Ground state of a quantum tree with four Dirichlet ends

The wires are AD, DE, GH, JO of length 1; AB, EG, HI, EO, IO of length 2; AC, DF, HJ, IK, JL, GO of length 3. On each, the Hamiltonian is −d²/dx². At an end marked O, ψ = 0. At the vertices A to L, ψ is continuous and its outgoing slopes add up to zero. Bound the lowest level λ₁.

Bounds are rounded outwards (lower ones down, upper ones up), and the tabulated energies are rounded up. Gaps come from the printed bounds.

The total length is 32, and cutting AB, AC, AD, DE, DF, IK or JL would isolate a part from O, so rearrangement onto an interval with one free end gives λ₁ ≥ π²/4096 ≥ 0.00240.

The torsion function w solves −w″ = 1. Its vertex values, named after the vertices, obey Σ(own − neighbour's)/ℓ = Σℓ/2, summed over a vertex's wires, of lengths ℓ:

11A − 3B − 2C − 6D = 18
−A + B = 2
−2A + 2C = 9
−6A + 14D − 6E − 2F = 15
−2D + 4E − G = 5
−2D + 2F = 9
−3E + 11G − 6H = 18
−6G + 11H − 3I − 2J = 18
−3H + 8I − 2K = 21
−2H + 10J − 2L = 21
−2I + 2K = 9
−2J + 2L = 9

So (A, B, C, D, E, F, G, H, I, J, K, L) = (3024, 3200, 3420, 2540, 1704, 2936, 1296, 1260, 1070, 645, 1466, 1041)/88.

wire | ℓ | w, with x from the first end | maximum | ∫w | ∫w²
AB | 2 | 378/11 + 2x − x²/2 | 400/11 at B | 2356/33 | 2549.3
AC | 3 | 378/11 + 3x − x²/2 | 855/22 at C | 1233/11 | 4193.5
AD | 1 | 378/11 − 5x − x²/2 | 378/11 at A | 1046/33 | 1007.2
DE | 1 | 635/22 − 9x − x²/2 | 635/22 at D | 24.20 | 593.0
DF | 3 | 635/22 + 3x − x²/2 | 367/11 at F | 2103/22 | 3051.3
EG | 2 | 213/11 − 29x/22 − x²/2 | 213/11 at E | 1147/33 | 607.7
GH | 1 | 162/11 + x/11 − x²/2 | 14.73 at x = 1/11 | 482/33 | 213.4
HI | 2 | 315/22 − 7x/88 − x²/2 | 315/22 at H | 27.14 | 369.2
HJ | 3 | 315/22 − 73x/88 − x²/2 | 315/22 at H | 34.72 | 414.4
IK | 3 | 535/44 + 3x − x²/2 | 733/44 at K | 2001/44 | 694.8
JL | 3 | 645/88 + 3x − x²/2 | 11.83 at L | 30.99 | 325.5
EO | 2 | 213/11 − 191x/22 − x²/2 | 213/11 at E | 661/33 | 263.1
GO | 3 | 162/11 − 75x/22 − x²/2 | 162/11 at G | 1071/44 | 252.1
IO | 2 | 535/44 − 447x/88 − x²/2 | 535/44 at I | 12.83 | 106.9
JO | 1 | 645/88 − 601x/88 − x²/2 | 7.330 at J | 3.75 | 18.5

For a positive function, the least value of −w″/w is a lower bound (Barta), so λ₁ ≥ 1/max w ≥ 0.02573. As a trial state, w gives λ₁ ≤ ∫w/∫w² ≈ 583.6/14660, at most 0.03981.

Grounding one more vertex (ψ = 0 there) gives a lowest level of at most λ₂. The new torsion function peaks at 59/4 for A, 513/29 for B, 887/46 for C, 287/20 for D, 39/2 for E, 710/29 for F, 63/2 for G, 1305/38 for H, 1263/34 for I, 38.05 for J, 38.16 for K and 38.58 for L. With D grounded it has A = 11/2, B = 15/2, C = 10, E = 16/5, F = 9/2, G = 39/5, H = 97/10, I = 197/20, J = 247/40, K = 287/20, L = 427/40 and peaks at K, so Barta gives λ₂ ≥ 0.0696.

The energy of w is 583.6/14660 ≈ 0.03981, and its variance is 32/14660 − 0.03981² ≈ 0.000598. Temple's bound is 0.03981 − 0.000598/(0.0696 − 0.03981), so λ₁ ≥ 0.01973, no better than Barta's 0.02573. Each further step solves −v″ = w and replaces w by v. The table gives its energy and variance, and Temple's bound both with λ₂ ≥ 0.0696 and with λ₂ ≥ 0.102, which an exact count of levels proves.

step | upper | variance | lower, with 0.0696 | with 0.102 | smaller gap/upper | time so far
1 | 0.03981 | 0.000598 | 0.01973 | 0.03019 | 24% | <1 ms
2 | 0.034872 | 4.25×10⁻⁵ | 0.03364 | 0.03423 | 1.8% | 3 ms
3 | 0.0343398 | 4.53×10⁻⁶ | 0.034211 | 0.034272 | 0.20% | 6 ms
4 | 0.0342817 | 4.96×10⁻⁷ | 0.0342676 | 0.0342743 | 0.022% | 9 ms